Bounds on BHeH⁶⁺ (line, R = 0.6 bohr) carried over from other molecules

Two electrons move in the continuum around fixed nuclei: B, H and He lie on a line in that order, with spacing R, where R = 0.6. In atomic units Ĥ = h₁ + h₂ + 1/r₁₂, with h = −∇²/2 − 5/r_B − 1/r_H − 2/r_He. Energies omit the nuclear repulsion, 2/0.6 + 5/0.6 + 10/1.2 = 20. The point group is C∞v, of whose rotations about the z axis only multiples of 45° are used to sort the states. How well do certified results for other charges and sizes bound the energy E of its lowest singlet and triplet, with no new integral?

Bounds are rounded outwards (lower ones down, upper ones up), with L/κ and its weighted sum rounded down and the cost of missing charge up. Percentages come from the printed numbers.

Let another molecule have the certified lower bound L, and fit on some of these centres when enlarged κ times. Scaling gives κT − ΣZ/r + 1/r₁₂ ≥ L/κ with its charges Z, where T is the kinetic energy. From a library of solved molecules of comparable charge and size, a linear program picks some, with weights w that use no more repulsion than Ĥ has (Σw ≤ 1), and leave a share t = 1 − Σwκ ≥ 0 of T. If charges totalling z are missing once w is rounded down, they and tT are bounded like a hydrogenic atom, which costs z²/t for singlets and 5z²/(8t) for triplets. Then E is at least Σ wL/κ less that cost. Each row names a molecule, its charges and the centres that it is put on, and κ is the first two centres' distance here over that in the molecule (rounded up if irrational).

singlets of diatomics | L | κ | Z at B | Z at H | Z at He | L/κ | w
BeHe⁴⁺ (4, 2) on B, H | −18.903 | 0.6/0.8 = 0.75 | 4 | 2 | 0 | −25.204 | 14/45
BeLi⁵⁺ (4, 3) on B, He | −18.705 | 1.2/1.25 = 0.96 | 4 | 0 | 3 | −19.485 | 0.25
BHe⁵⁺ (5, 2) on B, He | −25.252 | 1.2/1.25 = 0.96 | 5 | 0 | 2 | −26.305 | 7/45
NLi⁸⁺ (7, 3) on B, H | −60.323 | 0.6/0.4 = 1.5 | 7 | 3 | 0 | −40.216 | 0.12
NC¹¹⁺ (7, 6) on B, He | −56.939 | 1.2/1 = 1.2 | 7 | 0 | 6 | −47.450 | 7/45
weighted sum |  | 371/375 | 1114/225 | 221/225 | 359/180 | −29.0115 | 893/900

With z = 11/225 + 4/225 + 1/180 and t = 4/375, E ≥ −29.0115 − 0.4891 = −29.5006.

singlets of up to three centres | L | κ | Z at B | Z at H | Z at He | L/κ | w
BeH₂⁴⁺ (4, 1, 1) on B, H, He | −17.478 | 0.6/0.8 = 0.75 | 4 | 1 | 1 | −23.304 | 0.247
BeLiHe⁷⁺ (4, 2, 3) on B, H, He | −23.196 | 0.6/0.8 = 0.75 | 4 | 2 | 3 | −30.928 | 0.128
CHeH⁷⁺ (6, 1, 2) on B, H, He | −40.513 | 0.6/0.5 = 1.2 | 6 | 1 | 2 | −33.761 | 0.495
BeLi⁵⁺ (4, 3) on B, He | −18.705 | 1.2/1.25 = 0.96 | 4 | 0 | 3 | −19.485 | 0.119
BHe⁵⁺ (5, 2) on B, He | −25.252 | 1.2/1.25 = 0.96 | 5 | 0 | 2 | −26.305 | 0.008
weighted sum |  | 0.99717 | 4.986 | 0.998 | 1.994 | −28.9558 | 0.997

With z = 0.014 + 0.002 + 0.006 and t = 0.00283, E ≥ −28.9558 − 0.1711 = −29.1269. From above, the library's best singlet trial function for this shape, that of BH₂⁵⁺ (5, 1, 1) on B, H, He, with κ = 1, has T ≤ 22.057, 1/r₁₂ ≤ 2.814 and Σ1/r ≥ 9.353 at B, 3.474 at H and 1.720 at He, so E ≤ 22.057 + (2.814 − 5·9.353 − 3.474 − 2·1.720) ≤ −28.808.

triplets of diatomics | L | κ | Z at B | Z at H | Z at He | L/κ | w
LiHe³⁺ (3, 2) on B, H | −9.863 | 0.6/1 = 0.6 | 3 | 2 | 0 | −16.439 | 0.046
BeLi⁵⁺ (4, 3) on B, He | −17.246 | 1.2/1.25 = 0.96 | 4 | 0 | 3 | −17.965 | 0.134
BHe⁵⁺ (5, 2) on B, He | −19.284 | 1.2/1.25 = 0.96 | 5 | 0 | 2 | −20.088 | 0.18
BLi⁶⁺ (5, 3) on B, He | −21.731 | 1.2/1.5 = 0.8 | 5 | 0 | 3 | −27.164 | 0.411
CBe⁸⁺ (6, 4) on B, H | −43.030 | 0.6/0.4 = 1.5 | 6 | 4 | 0 | −28.687 | 0.226
weighted sum |  | 0.99684 | 4.985 | 0.996 | 1.995 | −24.4271 | 0.997

With z = 0.015 + 0.004 + 0.005 and t = 0.00316, E ≥ −24.4271 − 0.1140 = −24.5411.

triplets of up to three centres | L | κ | Z at B | Z at H | Z at He | L/κ | w
LiHeH⁴⁺ (3, 1, 2) on B, H, He | −11.522 | 0.6/0.8 = 0.75 | 3 | 1 | 2 | −15.363 | 1/18
LiHe₂⁵⁺ (3, 2, 2) on B, H, He | −13.246 | 0.6/1 = 0.6 | 3 | 2 | 2 | −22.077 | 5/24
CHeH⁷⁺ (6, 1, 2) on B, H, He | −31.037 | 0.6/0.5 = 1.2 | 6 | 1 | 2 | −25.865 | 19/36
BHe⁵⁺ (5, 2) on B, He | −19.284 | 1.2/1.25 = 0.96 | 5 | 0 | 2 | −20.088 | 5/24
weighted sum |  | 1 | 5 | 1 | 2 | −23.2889 | 1

No charge is missing, so E ≥ −23.2889. From above, the library's best triplet trial function for this shape, that of CHeH⁷⁺ (6, 1, 2) on B, H, He, with κ = 1.2, has T ≤ 23.820, 1/r₁₂ ≤ 1.285 and Σ1/r ≥ 7.488 at B, 4.450 at H and 3.380 at He, so E ≤ 23.820/1.2² + (1.285 − 5·7.488 − 4.450 − 2·3.380)/1.2 ≤ −22.929.

Solving this system directly shows the losses. In brackets is each bound's distance from the direct upper bound, relative to the ionization energy (the ion's ground energy, from a separate trial function, less this level's upper bound: −15.886 + 28.823 = 12.937 for ¹Σ⁺, −15.886 + 22.974 = 7.088 for ³Σ⁺):

spin | direct enclosure | direct, without electron repulsion | carried lower bounds | carried upper bound
singlet | [−28.8237784, −28.8237679] | −31.780 (23%) | −29.5006 (5.2%), −29.1269 (2.3%) | −28.808 (0.12%)
triplet | [−22.974576, −22.974425] | −24.074 (16%) | −24.5411 (22%), −23.2889 (4.4%) | −22.929 (0.64%)

The carried bounds alone put the triplet at least 5.5191 above the singlet.